Stark shift of singlet HSiF at 30 kV/cm

Treat singlet HSiF as a rigid rotor with principal axes a, b and c, ignoring nuclear spin. Its calculated dipole (B3LYP/def2-TZVPPD) is 1.03 D along the a axis and 0.13 D along the b axis. With no angular momentum about the field, a state is a function of the field's direction n = (x, y, z) in the frame (a, b, c). In GHz, with its rounded rotational constants, a coupling of 0.5034 per D·kV/cm and L = −i n×∇ on the unit sphere,

H = 225 L_x² + 16.6 L_y² + 15.5 L_z² − 15.6x − 2y.

Bound its lowest eigenvalue E, and how well 30 kV/cm orients the dipole. All claims are about this model, not about experiment.

Bounds, including derived ones and any figure marked "at least", are rounded outwards (lower ones down, upper ones up), and the field term's minimum is rounded down. Gaps and percentages come from the printed bounds.

The field term alone gives E ≥ −15.7277. To use the kinetic energy, take Barta's bound E ≥ min Hψ/ψ with ψ = exp(k·n). The linear part of this local energy is (32.1k_x − 15.6)x + (240.5k_y − 2)y, when k_z = 0, and the rest is −225(n×k)_x² − 16.6(n×k)_y² − 15.5(n×k)_z². Cancelling the linear part, with k ≈ (0.486, 0.00832, 0), proves E ≥ −3.94. The better choice k = (0.42, 0.008, 0) has

Hψ/ψ ≈ −2.118x − 0.076y − 0.001x² + 0.1042xy − 2.7342y² − 2.9426z².

Add 2.943(x² + y² + z² − 1), which is zero, and complete the squares:

2.942(x + 0.0177y − 0.36)² + 0.2079(y − 0.09262)² + 0.00036z² − 3.326.

Done in exact fractions, this gives E ≥ −3.326.

From above, k = (0.46, 0.008, 0) has |⟨n⟩| = coth 2|k| − 1/(2|k|) = 0.2906881, with |k| = 0.4600696, and energy (0.2906881/0.4600696)(16.05·0.46² + 120.25·0.008² − 15.6·0.46 − 2·0.008). Hence E ≤ −2.3934.

For a convergent ladder, keep the spherical harmonics up to J, and within the rest replace the field term by its minimum, about −15.7277. That lowers H and leaves only shell J + 1 coupled; higher shells lie above 15.5(J + 2)(J + 3) − 15.7277. At J = 0 the coupled levels solve E = −15.6²/[3(16.37 − E)] − 2²/[3(224.77 − E)], the rest of shell 1 lies at 225.87, and the bound is the least of all these.

J | lower | Ritz (upper) | gap/|E| | time
0 | −4.0 | 0 | 166% | 6 ms
1 | −2.411 | −2.359 | 2.2% | 7 ms
2 | −2.40260 | −2.40243 | 0.0071% | 6 ms
3 | −2.4025796 | −2.4025793 | 1.2×10⁻⁵% | 7 ms

So the exponentials miss E by 38% from below and 0.38% from above, and the ladder passes them at J = 1 and J = 2. Second-order perturbation theory, −(15.6²/32.1 + 2²/240.5)/3 = −2.533, is too low by at least 0.13. Harmonic libration about the field, with quanta 22.08 and 25.06, gives half their sum less 15.7277, or 7.842, too high by at least 10. Taken alone, the dipole along a gives [−2.3974, −2.3973] and the dipole along b gives [−0.0055440, −0.0055439]; their sum is too low by at least 0.00026.

E is concave in the field, and its slope against the relative field is −√(15.6² + 2²)⟨cos⟩, for the angle between dipole and field. At 29.7 and 30.3 kV/cm it is at least −2.35704 and −2.4485, against at most −2.40257 midway. So (−2.35704 + 2.40257)/0.01 ≤ √(15.6² + 2²)⟨cos⟩ ≤ (−2.40257 + 2.4485)/0.01, and for singlet HSiF ⟨cos⟩ lies in [0.2894, 0.2921]. The last Ritz state has ⟨n⟩ = (0.292, 0.005, 0), uncertified, for a dipole along (0.992, 0.127, 0). The next eigenvalue of this H, 32.1 above E without a field, lies in [33.47973, 33.47975] by the last row's matrices, which is 35.8823 to 35.8824 above it.

Gaps and ratios use the printed bounds unless stated. Intermediate decimals and uncertified values are each rounded from full precision, but the libration estimate uses the printed ones. The comparisons with E use the table's best bounds, which are tighter than the worked exponentials'.